Density-matrix conditions for an eight-site piece of the triangular lattice in the extended Hubbard model

The sites, with one orbital each, lie on a triangular grid:

 1   2   3
   4       5
     6   7   8

The 10 nearest-neighbour bonds are 1–2–3, 6–7–8, 1–4, 2–4, 3–5, 4–6, 5–7 and 5–8. The Hamiltonian is H = −t Σ hᵢⱼ + U Σ nᵢ↑nᵢ↓ + V Σ (nᵢ − 1)(nⱼ − 1), where hᵢⱼ = Σσ (c†ᵢσ cⱼσ + h.c.) hops along a bond. Here t = 1, U = 3 and V = 1.5 on the bonds, so energies are in units of t.

We bound E₀, the lowest energy of this finite lattice model with eight electrons and any spin, by minimizing ⟨H⟩ under conditions that every two-electron density matrix obeys. The dual solutions are verified in interval arithmetic.

Bounds are rounded outwards (lower ones down, upper ones up, after a tiny safety margin that can shift even round values). Gaps, gains and their percentages come from the printed numbers.

The one-electron levels are −2.562, −2, −1, 0, 1 (twice), 1.562 and 2, so eight free electrons close a shell below a gap of 1.000. The best determinant found gives E₀ ≤ −7.553 and a Lanczos vector of spin 0 over 4900 determinants gives E₀ ≤ −8.076, a correlation energy of 0.523.

Averaged over spin rotations and the four permutations of the sites that preserve H, the one- and two-electron density matrices have 319 distinct entries, which fix ⟨H⟩ and are tied by ⟨Σnᵢ⟩ = 8 and ⟨c†c(Σnᵢ − 8)⟩ = 0. Condition D asks for ⟨A†A⟩ ≥ 0 for every combination A of products cc, which gives blocks of 36 singlet and 28 triplet pairs. Alone, it lets all 28 electron pairs take the ground state of two electrons with the one-body terms divided by 7, after the products of charges are expanded. That energy is at least −1.8020 for a singlet and −1.7965 for a triplet, so E₀ ≥ 15 + 28×(−1.8020) = −35.4560. This puts 4.39 electrons in one orbital.

Q does the same for c†c†, and G for c†c less a constant, with 64 charge and 64 spin operators. T1 and T2 ask for ⟨A†A + AA†⟩ ≥ 0 with A made of ccc or of c†cc, in which three-electron terms cancel; T2 has 512 spin-½ and 224 spin-3/2 operators. Symmetry splits the blocks further.

conditions | largest block | seconds | E₀ ≥ | gap/correlation energy
DQ | 13 | 0.1 | −15.001 | 1324%
DG | 18 | 0.2 | −8.294 | 42%
DQG | 18 | 0.3 | −8.265 | 36%
DQG + T1 | 43 | 0.8 | −8.154 | 15%
DQG + T2 terms within a bond | 18 | 0.4 | −8.265 | 36%
DQG + T2 terms on any two sites | 48 | 0.5 | −8.253 | 34%
DQG + T1 + T2 | 132 | 5.7 | −8.121 | 8.6%

The optima found violate the missing conditions by these lowest eigenvalues, for A with a unit vector of coefficients over distinct products of spin orbitals.

optimum | Q (singlet, triplet) | G (charge, spin) | T1 (spin ½, 3/2) | T2 (spin ½, 3/2)
D | −2.9, −2.9 | −12, −13 | −3.0, −3.0 | −13, −13
DQ | imposed | −2.1, −0.81 | −0.50, −0.50 | −2.1, −0.91
DG | −0.026, −0.0043 | imposed | −0.027, −0.017 | −0.037, −0.017
DQG | imposed | imposed | −0.016, −0.015 | −0.023, −0.014
DQG + T1 | imposed | imposed | imposed | −0.0074, −0.0024

A most violated T2 operator at the DQG optimum has 3%, 45% and 52% of its weight on one, two and three sites. Of the 0.144 that T1 and T2 gain together, T1 alone brings 77% and T2 within bonds 0%. Taking one block out of DQG lowers its unrounded bound by 6.735 for G's charge block, 0.113 for G's spin block, 0.027 for D's singlets, 0.022 for Q's singlets, 0.006 for D's triplets and 0.004 for Q's triplets. Some of the uncertified optimal moments compare with the symmetry-averaged trial state's as follows.

moment | DQ | DQG | all five | trial state
⟨n₁⟩ | 1.000 | 1.106 | 1.113 | 1.119
⟨n₂⟩ | 1.000 | 0.833 | 0.828 | 0.820
⟨n₃⟩ | 1.000 | 1.228 | 1.231 | 1.240
⟨n₁↑n₁↓⟩ | 0.000 | 0.210 | 0.227 | 0.238
⟨n₂↑n₂↓⟩ | 0.000 | 0.138 | 0.148 | 0.149
⟨n₃↑n₃↓⟩ | 0.000 | 0.335 | 0.346 | 0.355
⟨h₁₂⟩ | 0.000 | 1.012 | 1.015 | 1.025
⟨h₂₃⟩ | 0.000 | 1.158 | 1.174 | 1.181
⟨h₂₄⟩ | 0.000 | 0.884 | 0.897 | 0.903
⟨S₁·S₂⟩ | 0.000 | −0.143 | −0.128 | −0.125
⟨S₂·S₃⟩ | 0.000 | −0.183 | −0.170 | −0.166
⟨S₂·S₄⟩ | 0.000 | −0.100 | −0.094 | −0.093
natural occupation 3 | 1.000 | 1.937 | 1.942 | 1.950
natural occupation 4 | 1.000 | 1.806 | 1.812 | 1.843
natural occupation 5 | 1.000 | 0.145 | 0.152 | 0.135
natural occupation 6 | 1.000 | 0.078 | 0.070 | 0.050

As the electron number N varies, the first three rungs give these lower bounds.

N | best determinant | trial spin | E₀ ≤ | DQ | DG | DQG | last gap/correlation energy
4 | −6.396 | 0 | −6.616 | −6.875 | −6.630 | −6.628 | 5.5%
5 | −8.364 | 1/2 | −8.672 | −9.848 | −8.761 | −8.760 | 29%
6 | −9.262 | 0 | −9.730 | −12.026 | −9.831 | −9.827 | 21%
7 | −8.806 | 1/2 | −9.257 | −13.699 | −9.489 | −9.474 | 48%
8 | −7.553 | 0 | −8.076 | −15.001 | −8.294 | −8.265 | 36%
9 | −5.100 | 1/2 | −5.553 | −10.759 | −5.866 | −5.762 | 46%
10 | −1.579 | 1 | −1.951 | −6.080 | −2.415 | −2.222 | 73%